24 + 24 unequal charges on the sphere S³ with the long-range repulsion −r

48 classical particles lie on the unit sphere in ℝ⁴: 24 of kind A with charge q = 1 and 24 of kind B with charge q = 3. A pair at chord distance r has the energy qq′ times −r. Enclose the lowest total energy E₀.

Bounds are rounded outwards (lower ones down, upper ones up). Unless stated otherwise, gaps come from the printed bounds, and shares of the gap are rounded so that they add up.

With t = x·y = 1 − r²/2, two unit charges have f(t) = −(2 − 2t)^(1/2). The zonal polynomials of S³ are P₁ = t, P₂ = (4t² − 1)/3, P₃ = 2t³ − t, P₄ = (16t⁴ − 12t² + 1)/5, … By the addition theorem, Σ_ij z_i z_j P_k(t_ij) ≥ 0 for any weights z.

First take z = q. Then any h = Σ c_k P_k ≤ f with c₁, c₂, … ≥ 0 gives E₀ ≥ [9216c₀ − 240h(1)]/2, as Σq = 96 and Σq² = 240. That is the Delsarte–Yudin problem for M = 192/5 ≈ 38.4 equal particles. If their low multipoles vanished, a particle's partners would have Σ t^j = M⟨t^j⟩ − 1, with the uniform average ⟨t^j⟩, that is −1, 8.6, −1, 3.8, −1, 2, … The best h of degree m touches f at the nodes t of their Gauss or Radau rule, with weights w, and proves 120 Σ w f. The table uses the unrounded t and w.
m | t (w) | f(t) | lower bound
1 | −0.027 (37.4) | −1.433 | −6432
2 | −1 (7.29), 0.209 (30.11) | −2.000, −1.258 | −6294.6
3 | −0.524 (17.99), 0.434 (19.41) | −1.746, −1.064 | −6246.8
4 | −1 (2.48), −0.320 (19.89), 0.521 (15.03) | −2.000, −1.625, −0.9784 | −6237.23
5 | −0.737 (8.24), −0.095 (17.64), 0.586 (11.52) | −1.864, −1.480, −0.9096 | −6233.45
6 | −1 (0.92), −0.622 (9.96), −0.014 (16.01), 0.604 (10.51) | −2.000, −1.801, −1.424, −0.8904 | −6232.87

A single h touches f at the same t for all pairs, whatever their charges. Instead give pairs of the kinds a and b their own h_ab = c_ab + Σ G_k[a, b] P_k ≤ f. If the matrices G_k are positive semidefinite, each multipole term T_k = ½ Σ_ij q_i q_j G_k[a_i, a_j] P_k(t_ij) is nonnegative, and E is a constant plus Σ_pairs qq′(f − h_ab) + Σ T_k. A certificate of degree 4, checked in interval arithmetic, is
h_AA = −1.36259 + 0.767 P₁ + 0.1743 P₂ + 0.0691 P₃ + 0.0243 P₄
h_AB = −1.36265 + 0.7639 P₁ + 0.1699 P₂ + 0.0626 P₃ + 0.0192 P₄
h_BB = −1.36311 + 0.7609 P₁ + 0.1657 P₂ + 0.0571 P₃ + 0.0154 P₄
The G_k pass an exact positivity test, with determinants 6.7×10⁻⁵, 1.6×10⁻⁵, 2.7×10⁻⁵, 5.6×10⁻⁶. The constant is qq′c_ab for each pair, less ½q² Σ_k G_k[a, a] for each particle:
E₀ ≥ 276 × (−1.36259) + 1728 × (−1.36265) + 2484 × (−1.36311) − 12 × 1.0347 − 108 × 0.9991 = −6237.01848.

Semidefinite programs give the best certificates. The middle columns are the dual optimum's nearest shell with at least 0.05 partners, as t (partners), and are uncertified.
degree | A around A | A around B | B around B | lower bound | seconds
1 | 0.006 (23) | −0.016 (24) | −0.038 (23) | −6432 | 0.08
2 | 0.259 (19.29) | 0.225 (18.96) | 0.191 (18.68) | −6294.4 | 0.1
4 | 0.619 (11.88) | 0.551 (8.11) | 0.484 (10.14) | −6236.90 | 0.2
6 | 0.761 (8.45) | 0.64 (4.27) | 0.544 (8.45) | −6232.279 | 0.3
8 | 0.785 (7.71) | 0.659 (3.16) | 0.546 (8.76) | −6232.047 | 0.4
13 | 0.795 (7.53) | 0.654 (2.81) | 0.554 (8.58) | −6231.955 | 0.7
22 | 0.796 (7.37) | 0.656 (2.82) | 0.554 (8.57) | −6231.953 | 1.3

The best of 792 numerical descents has its nearest pairs in these ranges (up to four in a row).
pairs | t (partners) | energy of all such pairs
A around A | 0.84 to −1 (23) | −353.5337
A around B | 0.77 to 0.44 (4.38), 0.37 to −0.98 (19.63) | −2420.0931
B around B | 0.6 to 0.39 (7.75), 0.3 to 0.24 (0.33), 0.17 to −0.54 (11.42), −0.62 to −0.9 (3.5) | −3458.1089
So −6231.953 ≤ E₀ ≤ −6231.735. Relative to the correlation energy (the 136.5 saved over random positions), the gap is 0.83% with a single h of degree 6, and with matrices 147% at degree 1, 46% at 2, 3.8% at 4, 0.40% at 6, 0.23% at 8, 0.16% at 13 and 0.16% at 22.

From unrounded values, the last gap comes from f − h on BB pairs (25%), f − h on AB pairs (23%), f − h on AA pairs (9%), T₇ (7%) and other terms, each no larger (36% in all). In the degree-22 certificate, the top eigenvectors of G₁, G₂, …, times the charges, weight a B 2.99, 2.89, 2.66, 2.28, 1.69, 0.96 times as much as an A, against the charge ratio 3.